Three lower bounds compared for a quadratic-plus-quartic potential in two dimensions

(a) A particle in two dimensions has H = −∇² + V with V = 2r⁴ + r² (ħ²/2m = 1). E₀ is its lowest energy. Bound E₀ by a solvable potential, by a factorization and by Temple's inequality.
(b) As in (a), with V = 2r⁴ + 9r².

Bounds are rounded outwards (lower ones down, upper ones up), and energy variances are rounded up. Gaps, percentages and ratios of misses come from the rounded numbers as printed.

(a) The ground state has no node, so work among radial states. Here ∇²ψ = ψ″ + ψ′/r, with weight r.

The harmonic potential V₀ = 25r²/9 has levels eₙ = (5/3)(4n + 2). Since
  V − V₀ + 2/5 = 2r⁴ − 16r²/9 + 2/5 = 2(r² − 4/9)² + 2/405 ≥ 0
min–max gives E₀ ≥ 10/3 − 2/5 = 44/15.

For real W(r), integrating ‖ψ′ + Wψ‖² by parts gives H = A†A + U, with A = d/dr + W and U = V + div W − W², where div W = W′ + W/r (it is enough to treat ψ that vanish near r = 0). As A†A ≥ 0, E₀ ≥ inf U, and a number lies under U if the difference can be written with no negative term. With W = kr² + br + a, U = (2 − k²)r⁴ − 2bkr³ + (−2ak − b² + 1)r² + (3k − 2ab)r + 2b − a² + a/r, and inf U is largest near a = 0.0887, b = 1.29 and k = 0.755. For W = 4r²/5 + 5r/4 + 1/10,
  div W = 12r/5 + 5/2 + 1/(10r) and W² = 16r⁴/25 + 2r³ + 689r²/400 + r/4 + 1/100
  U = 34r⁴/25 − 2r³ − 289r²/400 + 43r/20 + 249/100 + 1/(10r)
  r(U − 67/20) = 34r⁵/25 − 2r⁴ − 289r³/400 + 43r²/20 − 43r/50 + 1/10 = (r − 1)²[(r − 1/4)²(34r/25 + 199/200) + (81/200)(r − 11/36)²] + 7r³/400 + r²/100 ≥ 0
so E₀ ≥ 67/20 = 3.35.

Let E₁ be the next level in this sector. The harmonic potential V₀ = 25r²/4 has levels eₙ = (5/2)(4n + 2). Since
  V − V₀ + 7/2 = 2r⁴ − 21r²/4 + 7/2 = 2(r² − 21/16)² + 7/128 ≥ 0
min–max gives E₁ ≥ 15 − 7/2 = 23/2. If E₁ ≥ ρ, then (H − E₀)(H − ρ) ≥ 0, so a state of mean energy η < ρ and variance σ² gives Temple's bounds η − σ²/(ρ − η) ≤ E₀ ≤ η.

For ψ = (1 + 3r²/4)φ with φ = e^(−3r²/2), (H − 3)ψ = (3r⁶/2 − 4r⁴ + 13r²/4)φ. Averaging over the normalized φ², ⟨rⁿ⁺²⟩/⟨rⁿ⟩ = (n + 2)/6, so ⟨r²⟩ = 1/3, ⟨r⁴⟩ = 2/9, ⟨r⁶⟩ = 2/9, ⟨r⁸⟩ = 8/27, ⟨r¹⁰⟩ = 40/81 and ⟨r¹²⟩ = 80/81. Then
  ‖ψ‖² = ⟨9r⁴/16 + 3r²/2 + 1⟩ = 1/8 + 1/2 + 1 = 13/8
  (ψ, (H − 3)ψ) = ⟨9r⁸/8 − 3r⁶/2 − 25r⁴/16 + 13r²/4⟩ = 1/3 − 1/3 − 25/72 + 13/12 = 53/72
  ‖(H − 3)ψ‖² = ⟨9r¹²/4 − 12r¹⁰ + 103r⁸/4 − 26r⁶ + 169r⁴/16⟩ = 20/9 − 160/27 + 206/27 − 52/9 + 169/72 = 107/216
so η = 3 + (53/72)/(13/8) = 404/117 and σ² = (107/216)/(13/8) − (53/117)² < 0.0997. Thus E₀ ≥ 404/117 − 0.0997/(23/2 − 404/117) > 3.4406.

So 3.4406 ≤ E₀ ≤ 3.4530, a gap of 0.36% of the zero-point energy. Numerically (uncertified) E₀ ≈ 3.44837. On the same scale the lower bounds 2.9333, 3.3500 and 3.4406 miss it by 15%, 2.9% and 0.23%, and the upper by 0.13%. Here Temple's inequality comes 0.09837/0.00777 ≈ 13 times closer than the factorization.

(b) The harmonic potential V₀ = 169r²/16 has levels eₙ = (13/4)(4n + 2). Since
  V − V₀ + 5/16 = 2r⁴ − 25r²/16 + 5/16 = 2(r² − 25/64)² + 15/2048 ≥ 0
min–max gives E₀ ≥ 13/2 − 5/16 = 99/16.

With W = br² + ar, U = (2 − b²)r⁴ − 2abr³ + (9 − a²)r² + 3br + 2a, and inf U is largest near a = 3.15 and b = 0.206. For W = r²/6 + 19r/6,
  div W = r/2 + 19/3 and W² = r⁴/36 + 19r³/18 + 361r²/36
  U = 71r⁴/36 − 19r³/18 − 37r²/36 + r/2 + 19/3
  U − 6101/972 = (r − 2/3)²(71r²/36 + 85r/54 + 17/162) + (29/324)(r − 1/3)² ≥ 0
so E₀ ≥ 6101/972 > 6.2767.

The harmonic potential V₀ = 49r²/4 has levels eₙ = (7/2)(4n + 2). Since
  V − V₀ + 4/3 = 2r⁴ − 13r²/4 + 4/3 = 2(r² − 13/16)² + 5/384 ≥ 0
min–max gives E₁ ≥ 21 − 4/3 = 59/3.

For ψ = φ = e^(−5r²/3), (H − 20/3)ψ = (2r⁴ − 19r²/9)φ. Averaging over the normalized φ², ⟨rⁿ⁺²⟩/⟨rⁿ⟩ = 3(n + 2)/20, so ⟨r²⟩ = 3/10, ⟨r⁴⟩ = 9/50, ⟨r⁶⟩ = 81/500 and ⟨r⁸⟩ = 243/1250. Then
  (ψ, (H − 20/3)ψ) = ⟨2r⁴ − 19r²/9⟩ = 9/25 − 19/30 = −41/150
  ‖(H − 20/3)ψ‖² = ⟨4r⁸ − 76r⁶/9 + 361r⁴/81⟩ = 486/625 − 171/125 + 361/450 = 2383/11250
so η = 20/3 − 41/150 = 959/150 and σ² = 2383/11250 − (41/150)² = 617/4500. Thus E₀ ≥ 959/150 − (617/4500)/(59/3 − 959/150) > 6.3830.

So 6.3830 ≤ E₀ ≤ 6.3934, a gap of 0.16% of the zero-point energy. Numerically (uncertified) E₀ ≈ 6.38870. On the same scale the lower bounds 6.1875, 6.2767 and 6.3830 miss it by 3.1%, 1.8% and 0.089%, and the upper by 0.074%. Here Temple's inequality comes 0.112/0.0057 ≈ 20 times closer than the factorization.